A Delsarte–Yudin test of the vectors with 3 nonzero entries ±1 in 5 dimensions as a ground state of 1/(r² + 1)² on S⁴

N = 80 classical particles lie on the unit sphere in ℝ⁵, and r is the chord between two. The energy E sums 1/(r² + 1)² over all 3160 pairs, and E₀ is its minimum. The candidate is the vectors in ℝ⁵ with 3 entries ±1 and any others 0, normalized.

Bounds are rounded outwards (lower ones down, upper ones up). Unlike other decimals, differences from a bound (also as percentages) use its printed value.

A vector that shares j nonzero positions with a given one, i of them with the opposite sign, can be chosen in C(3, j) C(j, i) C(2, 3 − j) 2^(3 − j) ways, and the inner product is (j − 2i)/3.

With t = x·y = 1 − r²/2, a pair has f(t) = 1/(3 − 2t)². The zonal polynomials of S⁴ are P₁ = t, P₂ = (5t² − 1)/4, P₃ = (7t³ − 3t)/4, P₄ = (21t⁴ − 14t² + 1)/8, P₅ = (33t⁵ − 30t³ + 5t)/8, P₆ = (429t⁶ − 495t⁴ + 135t² − 5)/64, P₇ = (715t⁷ − 1001t⁵ + 385t³ − 35t)/64, … Decimals are calculated from unrounded values, and then rounded.
t | partners n | f | P₂ | P₃ | P₄ | P₅
−1 | 1 | 1/25 | 1 | −1 | 1 | −1
−2/3 | 12 | 9/169 | 11/36 | −1/54 | −29/216 | 49/324
−1/3 | 15 | 9/121 | −1/9 | 5/27 | −1/27 | −7/81
0 | 24 | 1/9 | −1/4 | 0 | 1/8 | 0
1/3 | 15 | 9/49 | −1/9 | −5/27 | −1/27 | 7/81
2/3 | 12 | 9/25 | 11/36 | 1/54 | −29/216 | −49/324
So E/N = ½ Σ n f = 5.76826. The candidate's structure factors S_k = 1 + Σ n P_k are S₁ = 0, S₂ = 0, S₃ = 0, S₄ = 2/3, S₅ = 0, S₆ = 11/36, S₇ = 0, S₈ = 18629/5832, so it's a 3-design. Any configuration's S_k are sums of squares, and for h = Σ c_k P_k,
2E/N = 80c₀ − h(1) + Σ n (f − h) + Σ_(k≥1) c_k S_k.
A bound needs h ≤ f and c₁, c₂, … ≥ 0.

In an ideal 7-design, the 79 partners would have Σt = −1, Σt² = 15, Σt³ = −1, Σt⁴ = 41/7, Σt⁵ = −1, Σt⁶ = 59/21, Σt⁷ = −1. Gauss quadrature puts them at the roots of 63t⁴ + 42t³ − 28t² − 14t + 1, that is at −0.8576, −0.4777, 0.0641, 0.6046, with weights 4.14, 22.42, 34.12, 18.32. Let h touch f nearby. The divided differences of f at −4/5, −4/5, −1/2, −1/2, 0, 0, 3/5, 3/5 start, order by order, with 25/529, 500/12167, 1575/48668, 1075/48668, 4375/219006, 5525/328509, 0.0251698, 0.0351695.
Newton's products expand as
t + 4/5 = 4/5 + P₁
(t + 4/5)² = 21/25 + (8/5) P₁ + (4/5) P₂
(t + 4/5)²(t + 1/2) = 37/50 + (327/175) P₁ + (42/25) P₂ + (4/7) P₃
(t + 4/5)²(t + 1/2)² = 2603/3500 + (377/175) P₁ + (947/375) P₂ + (52/35) P₃ + (8/21) P₄
(t + 4/5)²(t + 1/2)²t = 377/875 + (3077/2100) P₁ + (832/375) P₂ + (3739/1925) P₃ + (104/105) P₄ + (8/33) P₅
(t + 4/5)²(t + 1/2)²t² = 3077/10500 + (559/525) P₁ + (2502/1375) P₂ + (3744/1925) P₃ + (3158/2275) P₄ + (104/165) P₅ + (64/429) P₆
(t + 4/5)²(t + 1/2)²t²(t − 3/5) = 1949/52500 + (20107/115500) P₁ + (8422/20625) P₂ + (79774/125125) P₃ + (24098/34125) P₄ + (466/825) P₅ + (128/429) P₆ + (64/715) P₇
So h = 0.154449 + 0.234749 P₁ + 0.210921 P₂ + 0.146345 P₃ + 0.084043 P₄ + 0.0398073 P₅ + 0.0142484 P₆ + 0.00314804 P₇. The slack f − h = (1250/79827687)(t + 4/5)²(t + 1/2)²t²(t − 3/5)²(3783 − 2246t)/(3/2 − t)² is nonnegative on [−1, 1). Hence E₀/N ≥ (80c₀ − h(1))/2 ≈ (80 × 0.154449 − 97207/109503)/2, and
5.7341 ≤ E₀/N ≤ 5.7683.

These bounds differ by 0.0342, which is 9.3% of the 0.366 saved over random positions. Of the slack, 0.6% comes from t = −1, 0.1% from t = −2/3, 0.3% from t = −1/3, 5.4% from t = 1/3, 5.2% from t = 2/3, 82.0% from S₄ and 6.4% from S₆. The candidate is not a ground state: numerical descent reaches a verified E/N ≤ 5.7365, which is below the candidate's E/N by 0.0318, or 93% of the gap. So 5.7341 ≤ E₀/N ≤ 5.7365.

Lower degrees give 4.3 (degree 1, contacts at −0.013), 4.99 (degree 2, contacts at −1, 0.179), 5.52 (degree 3, contacts at −0.463, 0.409), 5.65 (degree 4, contacts at −1, −0.289, 0.494), 5.720 (degree 5, contacts at −0.677, −0.061, 0.572) and 5.732 (degree 6).